12 repelling beads joined by 12 springs

Classical beads a to l move in three dimensions. Each of the springs ab, bc, bk, bl, cd, cj, de, ef, ej, fg, fh, fi has the energy r²/2, and each of the 66 pairs of beads adds 1/r, r being their distance. Springs can cross. Enclose the lowest energy E₀.

Bounds are rounded outwards (lower ones down, upper ones up), the best c down, and energies in other dimensions up. Unless stated otherwise, gaps come from the printed bounds.

For any w > 0, 1/r ≥ m(w) − wr²/2 with m = (3/2)w^(1/3), and equality at w = 1/r³. Giving each pair a weight w leaves Σ m(w) plus a quadratic form in the positions, with the matrix Ω = L − L(w), where L is the springs' graph Laplacian and L(w) that of the weights. So Ω ⪰ 0 proves E₀ ≥ Σ m(w).

Equal weights. The degrees are 1, 4, 3, 2, 3, 4, 1, 1, 1, 2, 1, 1, and det(λ − L) = λ(λ − 1)⁴(λ − 2)(λ − 4)(λ² − 6λ + 3)(λ³ − 8λ² + 15λ − 2). Its lowest nonzero root, 0.1442, must cover the eigenvalue 12w of L(w), so w = 0.01201 (rounded down) and E₀ ≥ 22.67.

Paths. There are 12, 18, 14, 7, 6, 9 pairs at graph distances D = 1, 2, 3, 4, 5, 6. Try w = c/D³. By Cauchy–Schwarz a pair's r² is at most D times the sum of r² along a shortest path, so it loads each spring there by c/D², shared equally among such paths. The loads, divided by c, are
bc ef: 1 + 5/4 + 7/9 + 4/16 + 6/25 + 9/36 = 3.7678
cd cj de ej: 1 + 2/4 + 4/9 + (7/2)/16 + 3/25 + (9/2)/36 = 2.4082
ab bk bl fg fh fi: 1 + 3/4 + 2/9 + 1/16 + 1/25 + 3/36 = 2.1581
Loads up to 1 keep Ω ⪰ 0, so c ≈ 0.2654. The unrounded c gives m ≈ 0.9640, 0.4820, 0.3213, 0.2410, 0.1928, 0.1607 and E₀ ≥ 29.03. Testing Ω directly allows c = 0.3708, for 32.45.

Free weights. E is convex in the Gram matrix of the beads, so its minimum in 11 dimensions is easy to find, and its unrounded distances give the best w, here rounded down.
pairs | D | r | w | m | r in 3D
ab bk bl fg fh fi | 1 | 1.293 | 0.462 | 1.15959 | 1.29
bc ef | 1 | 1.777 | 0.178 | 0.84378 | 1.78
cd cj de ej | 1 | 1.353 | 0.403 | 1.10797 | 1.35
ac ck cl eg eh ei | 2 | 2.692 | 0.0512 | 0.55699 | 2.69–2.70
ak al gh gi hi kl | 2 | 1.906 | 0.144 | 0.78622 | 1.90–1.91
bd bj df fj | 2 | 3.042 | 0.0355 | 0.49299 | 3.04
ce | 2 | 2.399 | 0.0723 | 0.62489 | 2.40
dj | 2 | 1.252 | 0.509 | 1.19765 | 1.25
ad aj dg dh di dk dl gj hj ij jk jl | 3 | 3.870 | 0.0172 | 0.38720 | 3.69–4.05
be cf | 3 | 4.176 | 0.0137 | 0.35892 | 4.18
ae cg ch ci ek el | 4 | 4.979 | 0.00809 | 0.30112 | 4.98–4.99
bf | 4 | 5.953 | 0.00474 | 0.25197 | 5.96
af bg bh bi fk fl | 5 | 6.724 | 0.00328 | 0.22287 | 6.73
ag ah ai gk gl hk hl ik il | 6 | 7.477 | 0.00239 | 0.20055 | 7.40–7.65
Ω has the diagonal 0.146, 2.337, 1.752, 0.511, 1.752, 2.337, 0.146, 0.146, 0.146, 0.511, 0.146, 0.146, and exact elimination finds only the positive pivots 0.146, 0.352, 0.596, 0.178, 0.276, 0.724, 0.001, 0.001, 0.0009, 0.001, 0.0009. So E₀ ≥ 35.495. Weights of 14 digits (0.02 s) give 35.5157, and with the best of 150 descents in 3D,
35.5157 ≤ E₀ ≤ 35.5211.

Relative to the upper bound, the gap is 36% with equal weights, 18% with paths, 8.6% with the best c and 0.015% with free weights. The relaxed optimum spans 6 dimensions (numerically), with Σx² = 101, 1.82, 1.82, 1.82, 1.82, 0.784 along its principal axes. The trial has Σx² = 101, 4.39, 3.64. Of the gap, from unrounded values, under 0.1% is the quadratic form Ω, and the tangents lose over 99.9%, led by the rows of ad (91.4%) and ag (7.8%). The best energies found in 1D (53.4254) and in 2D (35.8568) obey the same bound.